A spin-4 Bose gas with collision energies 0, 7, 8, 8, 8: bounds for all particle numbers

N bosons of spin f = 4 share one spatial mode, so each has 9 states. With n_F the number of pairs of total spin F = 0, 2, 4, 6, 8,
H = 7 n₂ + 8 n₄ + 8 n₆ + 8 n₈.
Bound the ground-state energy E_N for every N, and the energy per pair e = lim 2E_N/N².

Bounds are rounded outwards (lower ones down, upper ones up). Gaps and percentages come from the printed numbers.

The energy per pair is linear in the fractions x_F of pairs with each F, and any condensate bounds it from above. In one Zeeman state the x_F are squared Clebsch–Gordan coefficients, and the energies are about 8 for |4⟩, 8 for |3⟩, 8 for |2⟩, 7.784 for |1⟩ and 6.967 for |0⟩. The lowest has x = (1/9, 100/693, 162/1001, 20/99, 490/1287). Among all superpositions of two Zeeman states, the following have the two lowest interior minima. The state √p |4⟩ + √(1 − p) |−4⟩ has 8 p² + 8 (1 − p)² + (1120/99) p(1 − p), which is 676/99 ≤ 6.8283 at p = 1/2. The state √p |1⟩ + √(1 − p) |−1⟩ has (1798/231) p² + (1798/231) (1 − p)² + (8335/693) p(1 − p), which is 19123/2772 ≤ 6.8987 at p = 1/2. A search over all 9 amplitudes finds nothing below the best of these, so e ≤ 6.8283, with x ≈ (0.111, 0.283, 0.098, 0.008, 0.500).

For k = 1, …, 8, the rank-k multipole's square, N + 2 Σ R_k(F) n_F with the 6j symbol R_k(F) = 9{4 4 F; 4 4 k}, isn't negative. So G_k = Σ R_k(F) x_F ≥ −1/(N − 1), which tends to 0. Minimizing over the x_F under such conditions bounds e from below. Start from e ≥ 0 at x₀ = 1, and each time impose the violated one that gains most. Bounds come from the unrounded minima.
1. G₇ = (−1430 x₀ + 364 x₂ + 560 x₄ + 76 x₆ + x₈)/1430 is −1 there. Imposing G₇ ≥ 0 gives e ≥ 5.5797, at x₀ = 14/69 and x₂ = 55/69. In its place, G₃ (which was −1.0) would give 5.4273, G₅ (which was −1.0) would give 4.8888 and G₁ (which was −1.0) would give 4.4444.
2. G₁ = (−20 x₀ − 17 x₂ − 10 x₄ + x₆ + 16 x₈)/20 is −81/92 there. Imposing G₁ ≥ 0 gives e ≥ 6.7482, at x₀ ≈ 0.156, x₄ ≈ 0.399 and x₈ ≈ 0.445. In its place, G₃ (which was −0.38) would give 5.7257 and G₆ (which was −0.21) would give 5.6264.
3. G₅ = (−572 x₀ + 247 x₂ − 166 x₄ + 241 x₆ + 16 x₈)/572 is −0.26 there. Imposing G₅ ≥ 0 gives e ≥ 6.8225, at x₀ = 1/9, x₂ = 200/693, x₄ = 2/21 and x₈ = 50/99.
All 8 now hold. As Σ x_F = 1,
7 x₂ + 8 x₄ + 8 x₆ + 8 x₈ = 1576/231 + (320/63) G₇ + (1010/693) G₁ + (2/7) G₅ + (5/7) x₆,
so for every N, (1576/231) N(N − 1) − (1576/231) N ≤ 2E_N ≤ (676/99) N(N − 1).

Unrounded, the best condensate has G₁ = 0, G₂ ≈ 0.51, G₃ = 0, G₄ ≈ 0.098, G₅ = 0, G₆ ≈ 0.0056, G₇ = 0, G₈ ≈ 0.26. With its energy rounded up to 6.8283, the excess of 0.0058 over 6.8225 comes from the certificate's terms (multiplier times value in the unrounded state), led by (5/7)·0.00808 for x₆ (100%).

Any q of the bosons have at least the q-particle ground energy, so that energy per pair also bounds e. It can be taken for the plain H, or after subtracting the best multiples of the G_k.
q | levels | e ≥, plain | e ≥, with G_k | gap | time
2 | 5 | 0.0000 | 6.8225 | 0.66% | <1 ms
3 | 13 | 4.6621 | 6.8228 | 0.62% | 0.1 s
4 | 33 | 4.6621 | 6.8237 | 0.52% | 0.3 s
6 | 151 | 5.5899 | 6.8254 | 0.33% | 0.5 s
8 | 526 | 5.9833 | 6.8261 | 0.25% | 1 s
Gaps are shares of 347/45 − 6.8283, the gain over the mean pair energy. So 6.8261 ≤ e ≤ 6.8283, with the lower bound from the row q = 8, whose own certificate isn't printed. With the energy capped at that upper bound, the linear program proves that the optimal condensate has 0.110 ≤ x₀ and a spin per boson, √(20 G₁), of at most 0.29.

At finite N, the bounds on E_N are:
N | ≥ (same certificate) | ≥ (linear program at this N) | ≤ (diagonalization) | ≤ (condensate)
6 | 81.8 | 81.8 | 83.9 | 102.5
8 | 163.7 | 163.7 | 167.6 | 191.2
9 | 214.9 | 214.9 | 223.1 | 245.9
12 | 409.3 | 409.3 | 417.9 | 450.7
16 | 764.1 | 764.1 | 778.0 | 819.4